A donor in a parabolic dot

The confinement has ω_x = 1, ω_y = 1 and ω_z = 4. In effective atomic units and without spin, H = ½p² + ½x² + ½y² + 8z² − 1/r. Enclose E, the lowest level with L_z = m = 0 and even parity under z → −z, in the 3D continuum.

Bounds, including intermediate ones, are rounded outwards (lower ones down, upper ones up), and each ε up to which W ≥ 0 is proved is rounded down. Gaps and percentages come from the printed numbers.

Expanded, H = H₀ − 1/r with H₀ = ½p² + ½ρ² + 8z², where ρ² = x² + y². Its transverse frequency is 1. Its spectrum in the sector starts at E₀ = 1 + 0.5·4 = 3.

Dropping the harmonic terms leaves the Coulomb level n = 1, so E ≥ −1/2. Giving 0.24p² to the attraction puts its level n = 1 at −0.5/0.48. Then H₀ − 0.24p² starts at 3·√0.52 ≥ 2.163. Together, E ≥ 1.121. From above, the trial function e^(−λr) with nℓ = 1s has ⟨H⟩ = 0.5λ² − λ + 9/λ², and λ = 2.4 gives E ≤ 2.043.

To prove E ≥ ε, show that H − ε has no negative eigenvalue. For a share t of the kinetic energy, write H − ε = [t(p² + λ²)/2 − 1/r] + W. The bracket is diagonal in the Sturmians, which are Coulomb functions with the common exponent λ and ⟨1/r⟩ = 1. Its entries are tλn − 1, with n = radial nodes + ℓ + 1, so only the first few are negative. If W ≥ 0, then W ≥ WP(PWP)⁻¹PW for any projector P (Aronszajn), and with P on a few Sturmians that leaves a finite matrix. For one function φ, with w = ⟨s, Wφ⟩ on each Sturmian s, the determinant changes sign, so that one negative eigenvalue is lifted, if ⟨φ, Wφ⟩ + Σw²/(tλn − 1) < 0. Sturmians left out of a table have w = 0.

Take t = 0.274, λ = 3 and ε = 1.313. Then H₀ − 0.137p² starts at 3·√0.726 ≥ 2.5561. That is at least ε + tλ²/2 = 2.546, so W ≥ 0. For the single Sturmian φ with nℓ = 1s,
  Wφ = [2.178/r − 5.813 + ½ρ² + 8z²]φ.
The table has each operator's element between s and φ at λ = 1. By scaling, w is their sum with the weights −5.813/3 ≈ −1.93767, 0.5/3³ ≈ 0.0185185 and 8/3³ ≈ 0.296296, plus 2.178 for s = φ.
s (nℓ) | overlap | ρ² | z² | w | tλn − 1 | w²/(tλn − 1)
1s | 1 | 2 | 1 | 0.57366 | −0.178 | −1.8488
2s | −√2/2 | −3√2 | −3√2/2 | 0.66303 | 0.644 | 0.68262
3s | 0 | 2√3 | √3 | 0.57735 | 1.466 | 0.22738
3d | 0 | −√6 | √6 | 0.68041 | 1.466 | 0.31580
4s | 0 | −1 | −1/2 | −0.16667 | 2.288 | 0.012141
4d | 0 | 1 | −1 | −0.27778 | 2.288 | 0.033725
The last column and ⟨φ, Wφ⟩ = 0.57366 add up to −0.0035 < 0. That lifts the bracket's only negative entry, so E ≥ 1.313.

Now P takes all Sturmians with n ≤ N. The upper bound is Rayleigh–Ritz's in the same shells, with its own λ, and both are checked in interval arithmetic.
N | functions | λ | t | lower | upper | gap/binding | seconds, given λ
1 | 1 | 3 | 0.274 | 1.314 | 2.05 | 0.46 | 0.009
2 | 2 | 4 | 0.174 | 1.324 | 1.79 | 0.29 | 0.02
3 | 4 | 3.5 | 0.211 | 1.372 | 1.466 | 0.058 | 0.009
5 | 9 | 4 | 0.1685 | 1.3866 | 1.3988 | 0.0076 | 0.01
7 | 16 | 4 | 0.1683 | 1.38952 | 1.39099 | 9.1e-4 | 0.02
10 | 30 | 4 | 0.1682 | 1.389938 | 1.390099 | 1.0e-4 | 0.02
14 | 56 | 4 | 0.1682 | 1.390006 | 1.3900242 | 1.1e-5 | 0.03
20 | 110 | 6 | 0.082 | 1.390023371 | 1.390023388 | 1.1e-8 | 0.02
The binding energy obeys 1.609976612 ≤ E₀ − E ≤ 1.609976629, and relative gaps use its lower end. The earlier lower bounds fall short of the best upper one by 117% (free atom), 17% (shared kinetic energy) and 4.8% (one-function projection). For a host like InP (mass 0.08, permittivity 12.5) the energy unit is 13.9 meV, so this level lies about 22.4 meV below E₀.

Keeping only the lowest angular momenta, at N = 14 and the same λ, with t searched afresh:
max ℓ | its weight in ψ at N = 20 (uncertified) | lower | upper
0 | 0.9393 | 1.363 | 1.74
2 | 0.0564 | 1.3885 | 1.430
4 | 0.0039 | 1.38978 | 1.3947
6 | 3.0e-4 | 1.389936 | 1.39055
8 | 2.5e-5 | 1.389970 | 1.390081

At N = 14 and λ = 4, a small t leaves more Sturmians with tλn < 1, and a large t makes W ≥ 0 fail sooner:
t | 1/(tλ) | W ≥ 0 is proved up to ε = | lower
0.02 | 12.5 | 2.809 | 1.3881
0.04 | 6.25 | 2.619 | 1.38982
0.09 | 2.78 | 2.141 | 1.389963
0.1682 | 1.49 | 1.3904 | 1.390006
0.33 | 0.758 | −0.185 | −0.19

The best Ritz function's moments (uncertified), with the first trial's in brackets, are ⟨1/r⟩ ≈ 1.88 (2.40), ⟨ρ²⟩ ≈ 0.559 (0.347) and ⟨z²⟩ ≈ 0.111 (0.174).

Other levels, bounded the same way:
sector | level | lower | upper | level − E ≥ | ≤
m = 0, odd in z | 1 | 5.8646 | 5.8647 | 4.4745 | 4.4747
m = 1, even in z | 1 | 3.1202 | 3.1204 | 1.7301 | 1.7304
m = 1, odd in z | 1 | 7.2208 | 7.2209 | 5.8307 | 5.8309

The sector's lowest level of H + gρ² is concave in g, and its slope is the mean ⟨ρ²⟩. So the chords between lower bounds at ±g and E ≤ 1.390023388 enclose that mean.
g | lower at g | lower at −g | mean ≥ | ≤
0.1 | 1.444372851 | 1.332405233 | 0.543 | 0.577
0.01 | 1.395594038 | 1.384420236 | 0.5570 | 0.5604
0.002 | 1.391140080 | 1.388905364 | 0.55834 | 0.55902